Glauber dynamics of the Ising model with mixed couplings in a field on the checkerboard lattice

Every site of the checkerboard lattice (each site has 4 axial bonds and 2 diagonal bonds) has a spin + or −. A configuration's weight has a factor 3/2 per axial bond with equal spins, 2/3 per diagonal bond with equal spins and 5 per +. At rate 1 each site is redrawn given the rest. Bound the generator's least nonzero decay rate Δ, for all large periodic systems whose sides are multiples of 6 cells.

All bounds and ranges are rounded outwards (lower limits down, upper ones up). The percentage width comes from the printed bounds.

Dobrushin's bound. A one-site difference between two coupled copies heals at rate 1. It spreads to a neighbour no faster than its influence, the total variation by which it changes that neighbour's law. So Δ ≥ 1 − Σ influence. Throughout, outside neighbours are treated as independent, even if shared or adjacent, which only adds cases. A site's law, as one neighbour (the partner) changes, with one row for each value of its odds:
other neighbours | odds +:− without the partner | P(+) if the partner is +, − | influence (decimals rounded up)
axial bond:
axial +++, diagonal ++ | 15:2 | 45/49, 5/6 | 25/294
axial +++, diagonal +− | 135:8 | 405/421, 45/49 | 900/20629
axial +++, diagonal −− | 1215:32 | 3645/3709, 405/421 | 0.0208
axial ++−, diagonal ++ | 10:3 | 5/6, 20/29 | 25/174
axial +−−, diagonal ++ | 40:27 | 20/29, 80/161 | 900/4669
axial −−−, diagonal ++ | 160:243 | 80/161, 320/1049 | 0.1919
diagonal bond:
axial ++++, diagonal + | 135:8 | 45/49, 405/421 | 900/20629
axial ++++, diagonal − | 1215:32 | 405/421, 3645/3709 | 0.0208
axial +++−, diagonal + | 15:2 | 5/6, 45/49 | 25/294
axial ++−−, diagonal + | 10:3 | 20/29, 5/6 | 25/174
axial +−−−, diagonal + | 40:27 | 80/161, 20/29 | 900/4669
axial −−−−, diagonal + | 160:243 | 320/1049, 80/161 | 0.1919
With the largest influences rounded up, 1 − (4·0.1928 + 2·0.1928) is about −0.16, so it fails.

Pairs. Minus the generator is a sum H of projectors hₓ = 1 − (conditional average over site x), which commute unless adjacent, so H² ≥ H + Σ{h,h′} over bonds. Also {h,h′} ≥ −c(h + h′), with c the two sites' maximal correlation given the rest. The largest distinct values:
bond | their odds without each other | joint weights | c²
axial | 40:27, 40:27 | [[1600,720], [720,729]] | 648000²/(2320·1449·2320·1449) = 0.03716
diagonal | 40:27, 40:27 | [[1600,1620], [1620,729]] | 1458000²/(3220·2349·3220·2349) = 0.03716
So the largest c on each bond equals the largest influence, and this gains nothing on Dobrushin.

The coefficient of h may depend on the other sites, which h leaves alone. An exact check shows {h,h′} + ah + a′h′ ≥ 0 with these a, listed by the site's odds without its partner, for partner +, −:
diagonal bond: 135:8 → 0.038, 0.192; 1215:32 → 0.017, 0.235; 160:243 → 0.049, 0.438; 15:2 → 0.073, 0.257; 40:27 → 0.09, 0.393; 10:3 → 0.101, 0.322
axial bond: 15:2 → 0.186, −0.018; 135:8 → 0.152, −0.033; 1215:32 → 0.087, −0.022; 40:27 → 0.3, 0.073; 160:243 → 0.42, 0.18; 10:3 → 0.23, 0.008
Over its bonds, a site's a add up, for example, to 2·0.073 − 0.018 + 3·0.23 = 0.818 amid axial +++−, diagonal ++; 2·0.101 + 2·0.3 + 2·0.008 = 0.818 amid axial ++−−, diagonal ++; 0.073 + 0.322 − 2·0.018 + 2·0.23 = 0.819 amid axial ++−−, diagonal +−; 2·0.09 + 3·0.073 + 0.42 = 0.819 amid axial +−−−, diagonal ++; 0.393 + 0.101 + 0.3 + 3·0.008 = 0.818 amid axial +−−−, diagonal +−; 2·0.257 + 2·0.186 − 2·0.033 = 0.82 amid axial ++−−, diagonal −−; 2·0.322 − 3·0.018 + 0.23 = 0.82 amid axial +−−−, diagonal −−. The largest possible sum is 0.82, so Δ ≥ 0.18.

Clusters. A semidefinite program shares the products in H² among the bonds and the connected sets of k sites, so that each set's Σb{h,h′} + Σah is ≥ 0 for every boundary. Then Δ ≥ 1 − Σa, summed over the sets that contain a site.
k | shapes | boundary cases | Δ ≥ (each a constant) | Δ ≥ (each a depends on the neighbours) | unknowns in the latter | seconds
2 | 2 | 42 | fails (≈ −0.16) | 0.184 | 24 | 0.05
3 | 4 | 507 | 0.422 | 0.605 | 166 | 1
Without the positive products of non-neighbours, k = 3 gives 0.605.

Upper bound. Δ ≤ ⟨H²⟩/⟨H⟩ for any test function. Take Σεₓuₓ, with u = 1, −1 on +, − and ε having phases in multiples of π/3 whose differences have mean cosine 3/4 on axial bonds and 1/2 on diagonal bonds (averaging over the pattern's symmetric images gives every such bond that mean). With dₓ = hₓuₓ, the ratio is 1 + 2Σ_bonds Re(ε*ε′)⟨dd′⟩/Σ_sites |ε|²⟨d²⟩. Each average lies between its extremes over all boundary conditions of a surrounding patch:
patch | ⟨d²⟩ | ⟨dd′⟩ axial | ⟨dd′⟩ diagonal | Δ ≤
10 sites (0.04 s) | 0.254 to 0.506 | −0.0511 to −0.022 | 0.0127 to 0.0615 | 0.992
14 sites (0.06 s) | 0.284 to 0.477 | −0.0415 to −0.0244 | 0.013 to 0.0375 | 0.926
20 sites (0.8 s) | 0.325 to 0.413 | −0.0383 to −0.0253 | 0.0167 to 0.031 | 0.892
Per cell, the last is 1 + (−6·0.0253 + 2·0.031)/(2·0.413). So 0.605 ≤ Δ ≤ 0.892, a width of 32% of the upper bound.